Delsarte–Yudin and Cohn–Woo three-point bounds for 23 particles on the sphere S⁴ with the Riesz repulsion 1/r^(3/2)

N = 23 classical particles lie on the unit sphere in ℝ⁵, and r is the chord between two. The energy E sums 1/r^(3/2) over all 253 pairs, and E₀ is its minimum.

Bounds are rounded outwards (lower ones down, upper ones up). The percentages that pairs and triples leave or close come from the printed bounds.

With t = x·y = 1 − r²/2, a pair has f(t) = 1/(2 − 2t)^(3/4). The zonal polynomials of S⁴ are P₁ = t, P₂ = (5t² − 1)/4, P₃ = (7t³ − 3t)/4, P₄ = (21t⁴ − 14t² + 1)/8, P₅ = (33t⁵ − 30t³ + 5t)/8, … By the addition theorem, each structure factor S_k = 1 + (2/23) Σ_pairs P_k(t) is a sum of squares. For h = Σ c_k P_k,
E = 264.5 c₀ − 11.5 h(1) + Σ_pairs (f − h) + 11.5 Σ_(k≥1) c_k S_k,
so E₀ ≥ 264.5 c₀ − 11.5 h(1) if h ≤ f and c₁, c₂, … ≥ 0.

Where should h touch f? The uniform moments are ⟨t^j⟩ = 0, 1/5, 0, 3/35, 0, … If S₁ to S_m vanished, a particle's 22 partners would have Σ t^j = 23⟨t^j⟩ − 1 = −1, 18/5, −1, 34/35, −1, … up to j = m. Rule m, the Gauss or Radau quadrature for these sums, puts w partners at each root t of a polynomial. As f's derivatives are nonnegative, its Hermite interpolant there is an h ≤ f. Each has c_k ≥ 0, and proves E₀ ≥ 11.5 Σ w f. The last column is the rule's own 1 + Σ w P_(m+1)(t), which no real configuration can make negative. All entries are calculated from the unrounded t and w.
m | polynomial | t (w) | f(t) | lower bound | S_(m+1)
1 | 22t + 1 | −1/22 (22) | 0.5751 | 145.5 | −4.4
2 | (t + 1)(105t − 13) | −1 (3.31), 0.124 (18.69) | 0.3536, 0.6566 | 154.56 | −4.0
3 | 85t² + 20t − 13 | −0.526 (9.06), 0.291 (12.94) | 0.4331, 0.7694 | 159.625 | −0.49
4 | (t + 1)(91t² + 14t − 13) | −1 (0.43), −0.463 (9.37), 0.309 (12.2) | 0.3536, 0.4471, 0.7844 | 159.959 | 1.7
At m = 5, 21t³ + 70t² + 11t − 10 has a root outside (−1, 1). Rule 4 has S₆ = 2.9, S₇ = −0.41, S₈ = 0.62, S₉ = 0.98, S₁₀ = 1.6. Imposing S_k ≥ 0 up to k = 18 gives 159.974.

For an explicit h of degree 4, round the nodes to −1, −0.5, −0.5, 0.3, 0.3 (doubled where h is tangent). Calculated unrounded and shown to 5 decimals, f's divided differences are
order 0: 0.35355, 0.43869, 0.43869, 0.77697, 0.77697
order 1: 0.17028, 0.21935, 0.42285, 0.83247
order 2: 0.09814, 0.25438, 0.51202
order 3: 0.12018, 0.32206
order 4: 0.15529
h = 0.35355 + 0.17028(t + 1) + 0.09814(t + 1)(t + 0.5) + 0.12018(t + 1)(t + 0.5)² + 0.15529(t + 1)(t + 0.5)²(t − 0.3)
= 0.5913 + 0.4483t + 0.43944t² + 0.38417t³ + 0.15529t⁴
= 0.6925 + 0.61295 P₁ + 0.43438 P₂ + 0.21953 P₃ + 0.05916 P₄.
Here f − h = (t + 1)(t + 0.5)²(t − 0.3)² f⁽⁵⁾(ξ)/120 ≥ 0, h(1) = 2.0185 and E₀ ≥ 159.95.

Could real particles follow rule 4? Call its shells A, B, C. The polynomials ℓ_a = Σ ℓ_ak P_k that are 1 on shell a and 0 on the others are 0.0813 + 0.2188 P₁ + 1.1375 P₂, 0.2624 − 1.6674 P₁ − 1.9299 P₂, 0.6563 + 1.4487 P₁ + 0.7924 P₂. Sums of their products would be uniform averages, so a pair in shell c, at t, would carry 23 Σ ℓ_ak ℓ_bk P_k(t)/n_k − ℓ_a(1)δ_bc − ℓ_b(1)δ_ac triangles with the other sides a and b, where n_k = 1, 5, 14 counts harmonics. The table uses the unrounded t and ℓ, and takes each triangle on one of its sides.
ab on c | Gram determinant | count
AA on A | −4 | −0.818
AB on A | −2.139 | 1.897
AC on A | −0.478 | −1.648
BB on A | −0.856 | −5.087
BC on A | −0.024 | 12.561
CC on A | −0.381 | 1.285
BB on B | 0.16 | 2.444
BC on B | 0.609 | 6.161
CC on B | 0.507 | 5.459
CC on C | 0.773 | 6.959
The count is negative for AA on A, AC on A and BB on A. The count is positive, although a negative determinant forbids the triangle, for AB on A, BC on A and CC on A.

For three distinct particles x, y, z let u = x·y, v = x·z, p = y·z − uv and q = (1 − u²)(1 − v²). The zonal polynomials of the azimuths about x become Q₀ = 1, Q₁ = p, Q₂ = (4p² − q)/3, Q₃ = 2p³ − pq, Q₄ = (16p⁴ − 12p²q + q²)/5, Q₅ = (16p⁵ − 16p³q + 3pq²)/3, … Averaged over triples, M_k[i, j] = 21⟨u^i v^j Q_k⟩ + ⟨u^(i+j) (1 − u²)^k⟩ is positive semidefinite, by the same addition theorem, and the Gram determinant requires q ≥ p². A semidefinite program adds this up to total degree D, and interval arithmetic verifies its bound.
D | moments | nearest shells t (w) with w > 0.06, uncertified | lower bound | seconds
8 | 40 | −1 (0.1), −0.82 (1.1), −0.43 (8.8), 0.26 (2.7), 0.33 (9.4) | 160.029 | 0.1
10 | 66 | …, −0.8 (1.1), −0.46 (7.6), −0.18 (1.6), 0.31 (11.6), 0.51 (0.1) | 160.092 | 0.5
12 | 101 | …, −0.7 (1.2), −0.54 (4.1), −0.31 (4.6), 0.15 (1.1), 0.33 (10.7) | 160.107 | 2.0
14 | 146 | …, −0.61 (3.6), −0.38 (5.3), −0.14 (0.9), 0.23 (3.5), 0.35 (8.4) | 160.122 | 9.3
16 | 203 | …, −0.46 (3.8), −0.3 (3.3), 0.11 (0.9), 0.29 (6.4), 0.37 (4.8) | 160.127 | 28

The best of 1000 numerical descents has, numerically, 12 kinds of site, with t from −0.797 to 0.478. Its verified energy gives 160.127 ≤ E₀ ≤ 160.335. Random positions average 190.82, so the correlation energy (the amount that the upper bound saves) is 30.49. Pairs alone leave 1.2% of the correlation energy. Triples close 15.2% of that at D = 8, 32.7% at D = 10, 36.8% at D = 12, 41.0% at D = 14 and 42.4% at D = 16, leaving 0.68%.

At D = 10 the gain over pairs (uncertified) falls to 87% without M₀, 17% without M₁, 40% without M₂ and 24% without M₃. It stays above 95% without any one of q ≥ p², M₄ and M₅. At D = 16, S₁ to S₈ are 0, 0.00038, 0, 0.036, 1.9, 2.1, 0.37, 0.51 in the relaxed optimum (where 0 means under 10⁻⁴) and 1.9×10⁻⁶, 0.0027, 0.023, 0.017, 2.2, 1.7, 0.49, 0.66 in the trial. On the trial, the certificate's slack comes from penalized triangles (29%), M₃ (19%), M₀ (18%), M₂ (15%), M₁ (14%) and smaller terms (5%). No pair's slack can exceed the gap, so interval bounds on it show that a ground state has every r ≥ 0.4.